LiB⁷⁺ at a bond length of 1.5, 5gδ state: a lower bound for an excited state, by cutting at its nodes

An electron moves around two fixed nuclei on the z axis: A, of charge 5, at z = −0.75, and B, of charge 3, at z = 0.75. The boron nucleus is A, not B. The electron's distances are a from A and b from B. In atomic units, without the constant Coulomb energy between A and B,
  H = −∇²/2 + V, with V = −5/a − 3/b.
Use the prolate spheroidal coordinates λ = 2(a + b)/3 and μ = 2(a − b)/3, and let p = λ² − μ², so that λ ≥ 1, −1 ≤ μ ≤ 1 and V = 8μ/(3p) − 32λ/(3p). The eigenfunctions with angular momentum 2 about the axis can be taken to be (x + iy)² times a function of λ times a function of μ. E is the energy of the one with no nodes in λ and two nodes in μ, named here by its united-atom limit. Numerically, E ≈ −1.29716 (computed). The task is to prove E ≥ −1.299 without a basis set.

With the factor (x + iy)² taken out, 1.125p(H + 1.299) acts as the sum of
  L = −(λ² − 1)∂²/∂λ² − 6λ∂/∂λ + 1.461375λ² − 12λ and
  M = −(1 − μ²)∂²/∂μ² + 6μ∂/∂μ + 3μ − 1.461375μ².
Let F be L's eigenvalue with no nodes, and G be M's with two nodes. If −1.299 is replaced by a higher energy, F + G falls, because p > 0, and it vanishes at E. So the claim is that F + G ≥ 0. Numerically F ≈ −13.4054 and G ≈ 13.4372, so the two lower bounds can afford to lose 0.0318 between them.

To bound an eigenvalue with n nodes, cut the range at any n points. Vanishing there is n conditions, so by the min–max principle the eigenvalue is at least the lowest of the pieces' own lowest eigenvalues, for functions that vanish at the cuts. Nothing is lost if the cuts are at the true nodes. By Barta's inequality, a piece's lowest eigenvalue is at least the infimum of w = Lφ/φ, or Mφ/φ, for any smooth φ that is positive inside it. Take φ to be exp(−S) times a factor that vanishes at the cuts, with separate coefficients in S on each piece. Each round works on one variable, and first tries moving its cuts, if any are free to move. If there are none, or that wins back too little of the loss, it adds a term instead. The terms to try are drawn at random from a short list. They are judged by the total over the pieces, since moving the cuts can share out a gain. Optimized values are only computed. The losses come from the printed numbers, as does the final percentage, which is rounded up.

λ needs no cut.
On λ ≥ 1, with φ = exp(−αλ),
  w = −α²(λ² − 1) + (6α − 12)λ + 1.461375λ².
The best choice is α ≈ 0.757, for which inf w ≈ −15.08.

First cut μ at the nodes of the united atom's spherical harmonic, μ = −0.38 and 0.38. With only μ in S, some piece has no bound (computed), so include μ² too.
On −1 ≤ μ ≤ −0.38, with φ = (−0.38 − μ) exp(−αμ − βμ²),
  w = 2β(1 − μ²) + (3 − 6α)μ − (12β + 1.461375)μ² − 2α(1 − μ²)/(−0.38 − μ) − 6μ/(−0.38 − μ) − 4βμ(1 − μ²)/(−0.38 − μ) − (1 − μ²)(α + 2βμ)².
The best choice is α ≈ 1.344 and β ≈ 0.1906, for which inf w ≈ 10.99.
On −0.38 ≤ μ ≤ 0.38, with φ = (0.38 + μ)(0.38 − μ) exp(−αμ − βμ²),
  w = 2β(1 − μ²) + (3 − 6α)μ − (12β + 1.461375)μ² − (14μ² − 2)/((0.38 + μ)(0.38 − μ)) − 4αμ(1 − μ²)/((0.38 + μ)(0.38 − μ)) − 8βμ²(1 − μ²)/((0.38 + μ)(0.38 − μ)) − (1 − μ²)(α + 2βμ)².
The best choice is α ≈ 0.064 and β ≈ −0.107, for which inf w ≈ 13.60.
On 0.38 ≤ μ ≤ 1, with φ = (μ − 0.38) exp(−αμ − βμ²),
  w = 2β(1 − μ²) + (3 − 6α)μ − (12β + 1.461375)μ² + 2α(1 − μ²)/(μ − 0.38) + 6μ/(μ − 0.38) + 4βμ(1 − μ²)/(μ − 0.38) − (1 − μ²)(α + 2βμ)².
The best choice is α ≈ −1.37 and β ≈ 0.342, for which inf w ≈ 15.33.

Round 1. The bounds lose 1.7 on F and 2.4 on G, so work on G. The lowest piece is −1 ≤ μ ≤ −0.38. A piece's level rises as it shrinks, so adjust the cuts numerically, towards equal bounds. Rounded, the new cuts are at μ = −0.446 and 0.317, and inf w on the pieces is 13.353, 13.368 and 13.347.

Round 2. The bounds lose 1.7 on F and 0.090 on G, so work on F. The best S is about 0.76λ, for which w is −7.1, −11.5, −15.1, 9.7 and 199.7 at λ = 1.2, 2.2, 4.3, 9.5 and 19.8. Try another term in S:
  term | inf w
  λ² | not tried, as it would send w to −∞ for large λ
  1/(1 + λ) | −13.677
  λ³ | not tried, as it would send w to −∞ for large λ
  1/λ | −14.419
Keep 1/(1 + λ), so that S = αλ + β/(1 + λ).

Round 3. The bounds lose 0.27 on F and 0.090 on G, so work on F. The best S is about 0.974λ + 5.95/(1 + λ), for which w is −13.67, −13.34, −13.68, −4.30 and 89.34 at λ = 1.2, 2.2, 4.3, 9.5 and 19.8. Try another term in S:
  term | inf w
  ln(λ) | −13.4804
  ln(1 + λ) | −13.4158
  λ² | not tried, as it would send w to −∞ for large λ
Keep ln(1 + λ), so that S = αλ + β/(1 + λ) + γ ln(1 + λ).

Round 4. The bounds lose 0.010 on F and 0.090 on G, so work on G. An attempt to move the cuts gains little. The piece whose bound is furthest below its own computed level is 0.317 ≤ μ ≤ 1, where the best S is about −1.004μ + 0.25μ², for which w is 21.996, 13.558, 13.365, 13.453 and 13.410 at μ = 0.35, 0.5, 0.66, 0.81 and 0.95. Try another term in S:
  term | inf w on each piece
  ln(2 + μ) | 13.434, 13.371, 13.463
  1/(2 + μ) | 13.432, 13.370, 13.465
  μ³ | 13.441, 13.371, 13.458
Keep μ³, which has the highest total, so that S = αμ + βμ² + γμ³.

Round 5. The bounds lose 0.010 on F and 0.066 on G, so work on G. The lowest piece is −0.446 ≤ μ ≤ 0.317. A piece's level rises as it shrinks, so adjust the cuts numerically, towards equal bounds. Rounded, the new cuts are at μ = −0.4457 and 0.316, and inf w on the pieces is 13.4286, 13.4297 and 13.4288.

The bounds are now about −13.4158 and 13.4286, whose sum is safely positive. So it is enough to prove F ≥ −13.42 and G ≥ 13.42. On each piece, try subsets of the terms, and keep the fewest that leave room for rounding. Round their coefficients one at a time, optimizing the rest again. With these rounded coefficients, each piece's inequality is one for a polynomial on an interval, and is proved by Bernstein subdivision:
  λ ≥ 1: φ = exp(−S) with S = 1.19λ + 2.64/(1 + λ) − 1.7 ln(1 + λ) gives w ≥ −13.42
  −1 ≤ μ ≤ −0.4457: φ = (−0.4457 − μ) exp(−S) with S = 2.397μ + 1.05μ² + 0.3μ³ gives w ≥ 13.42
  −0.4457 ≤ μ ≤ 0.316: φ = (0.4457 + μ)(0.316 − μ) exp(−S) with S = 0.3μ − 0.064μ² gives w ≥ 13.42
  0.316 ≤ μ ≤ 1: φ = (μ − 0.316) exp(−S) with S = −1.456μ + 0.83μ² − 0.25μ³ gives w ≥ 13.42
Hence F + G ≥ 0, and E ≥ −1.299, which is within 0.15% of the computed E.